Critical couplings of the well (1 + r²)e^(−r), from Birman–Schwinger traces

In the continuum in three dimensions, H = −∇² − g v(r) (ħ = 1, mass ½), with v(r) = (1 + r²)e^(−r). Bound states with ℓ = 0 appear at couplings g₁ < g₂ < …. Bound the first two from the sums Tₙ = Σⱼ gⱼ⁻ⁿ, then repeat for v multiplied by e^(−r) and for v multiplied by r.

Bounds are rounded outwards (lower ones down, upper ones up). Percentages come from the printed numbers.

At zero energy the reduced radial function obeys f″ = −g v f. Starting from f(∞) = 1, it is regular when the Jost function D(g) = f(0) vanishes. In f = Σ(−g)ⁿfₙ, with f₀ = 1, each fₙ₊₁ is v fₙ integrated twice from infinity. With D = Σ(−g)ⁿdₙ:

v f₀ = (1 + r²)e^(−r)
f₁ = (7 + 4r + r²)e^(−r)
d₁ = 7
v f₁ = (7 + 4r + 8r² + 4r³ + r⁴)e^(−2r)
f₂ = (85/8 + 25r/2 + 29r²/4 + 2r³ + r⁴/4)e^(−2r)
d₂ = 85/8 = 10.625
v f₂ = (85/8 + 25r/2 + 143r²/8 + 29r³/2 + 15r⁴/2 + 2r⁵ + r⁶/4)e^(−3r)
f₃ = (40519/5832 + 3004r/243 + 2405r²/216 + 941r³/162 + 50r⁴/27 + r⁵/3 + r⁶/36)e^(−3r)
d₃ = 40519/5832 ≈ 6.947702
v f₃ = (40519/5832 + 3004r/243 + 52727r²/2916 + 8831r³/486 + 935r⁴/72 + 995r⁵/162 + 203r⁶/108 + r⁷/3 + r⁸/36)e^(−4r)
f₄ = (60341233/23887872 + 17936117r/2985984 + 21776099r²/2985984 + 341503r³/62208 + 229135r⁴/82944 + 9713r⁵/10368 + 721r⁶/3456 + r⁷/36 + r⁸/576)e^(−4r)
d₄ = 60341233/23887872 ≈ 2.526020
d₅ ≈ 0.5845668

Decimals are shown rounded, and later steps use unrounded values. D is the determinant Π(1 − g/gⱼ) of a positive kernel, so T₁ = d₁, T₂ = d₁T₁ − 2d₂, and so on by Newton's identities:

T₂ = 49 − 85/4 = 111/4 = 27.75
T₃ = 777/4 − 595/8 + 40519/1944 = 68389/486 ≈ 140.7181
T₄ = 478723/486 − 9435/32 + 283633/5832 − 60341233/5971968 ≈ 728.7128
T₅ ≈ 3783.899

Positivity means Tₙ^(−1/n) < g₁ < Tₙ₋₁/Tₙ. By Bonferroni's inequalities, the first zero of D cut off at order n is a lower bound for odd n and an upper one for even n. A validated node count gives 0.19249479 < g₁ < 0.19249480, and brackets give each printed bound's relative error, from the middle of that interval.

n | Tₙ^(−1/n) | Tₙ₋₁/Tₙ | zero at order n
1 | 0.142 (26%) | none | 0.142 (26%)
2 | 0.1898 (1.4%) | 0.253 (31%) | 0.210 (9.1%)
3 | 0.19225 (0.13%) | 0.1973 (2.5%) | 0.19159 (0.47%)
4 | 0.192469 (0.013%) | 0.19311 (0.32%) | 0.192537 (0.022%)
5 | 0.1924917 (0.0016%) | 0.192583 (0.046%) | 0.1924935 (0.00067%)

Four traces also define a 2×2 Ritz problem, (T₁ − gT₂)(T₃ − gT₄) = (T₂ − gT₃)², or g² − 2.846442g + 0.5115814 = 0. Its roots G₁ ≈ 0.192783 and G₂ ≈ 2.6537 give g₁ ≤ 0.19279, 2.1 times closer than T₃/T₄, and g₂ ≤ 2.66. Taking G₂⁻⁴ ≈ 0.0202 out of T₄ raises that trace's bound from 0.1924690 to g₁ ≥ 0.1924703, which removes 5.0% of its error. Taking G₁⁻² ≈ 26.907 out of T₂ gives g₂ ≥ 1.08, which is 15% below the node count's g₂ ≈ 1.2739.

For v multiplied by e^(−r):
v f₀ = (1 + r²)e^(−2r)
f₁ = (5/8 + r/2 + r²/4)e^(−2r)
d₁ = 5/8 = 0.625
v f₁ = (5/8 + r/2 + 7r²/8 + r³/2 + r⁴/4)e^(−4r)
f₂ = (193/2048 + 37r/256 + 35r²/256 + r³/16 + r⁴/64)e^(−4r)
d₂ = 193/2048 ≈ 0.09423828
v f₂ = (193/2048 + 37r/256 + 473r²/2048 + 53r³/256 + 39r⁴/256 + r⁵/16 + r⁶/64)e^(−6r)
f₃ = (74813/11943936 + 14027r/995328 + 4187r²/221184 + 1265r³/82944 + 227r⁴/27648 + r⁵/384 + r⁶/2304)e^(−6r)
d₃ = 74813/11943936 ≈ 0.006263681
d₄ ≈ 0.0002333970
T₂ = 25/64 − 193/1024 = 207/1024 ≈ 0.2021484
T₃ = 1035/8192 − 965/16384 + 74813/3981312 = 10729/124416 ≈ 0.08623489
T₄ ≈ 0.05389681 − 0.01905012 + 0.003914800 − 0.0009335880 ≈ 0.03782790
Then g² − 29.51693g + 61.94477 = 0, so 2.26752 ≤ g₁ ≤ 2.2738 and, from T₂, 10.7 ≤ g₂ ≤ 27.3.

For v multiplied by r:
v f₀ = (r + r³)e^(−r)
f₁ = (26 + 19r + 6r² + r³)e^(−r)
d₁ = 26
v f₁ = (26r + 19r² + 32r³ + 20r⁴ + 6r⁵ + r⁶)e^(−2r)
f₂ = (2057/16 + 202r + 1175r²/8 + 131r³/2 + 145r⁴/8 + 3r⁵ + r⁶/4)e^(−2r)
d₂ = 2057/16 = 128.5625
v f₂ = (2057r/16 + 202r² + 4407r³/16 + 535r⁴/2 + 165r⁵ + 137r⁶/2 + 147r⁷/8 + 3r⁸ + r⁹/4)e^(−3r)
f₃ = (4616525/17496 + 7511687r/11664 + 482527r²/648 + 2117789r³/3888 + 44615r⁴/162 + 3569r⁵/36 + 2747r⁶/108 + 323r⁷/72 + r⁸/2 + r⁹/36)e^(−3r)
d₃ = 4616525/17496 ≈ 263.8617
d₄ ≈ 295.6655
T₂ = 676 − 2057/8 = 3351/8 = 418.875
T₃ = 43563/4 − 26741/8 + 4616525/5832 = 24318595/2916 ≈ 8339.710
T₄ = 316141735/1458 − 6893007/128 + 60014825/8748 − 678030655319/573308928 ≈ 168658.6
Then g² − 0.8136360g + 0.03774853 = 0, so 0.0493457 ≤ g₁ ≤ 0.049394 and, from T₂, 0.333 ≤ g₂ ≤ 0.765.

In these two cases node counts give g₁ ≈ 2.26809 and 0.0493490, and g₂ ≈ 12.701 and 0.38310, so g₂/g₁ goes from 6.62 to 5.60 and 7.76. Bargmann's 1/T₁ now falls short of g₁ by 29% and 22%, and T₂^(−1/2) by 1.9% and 0.99%.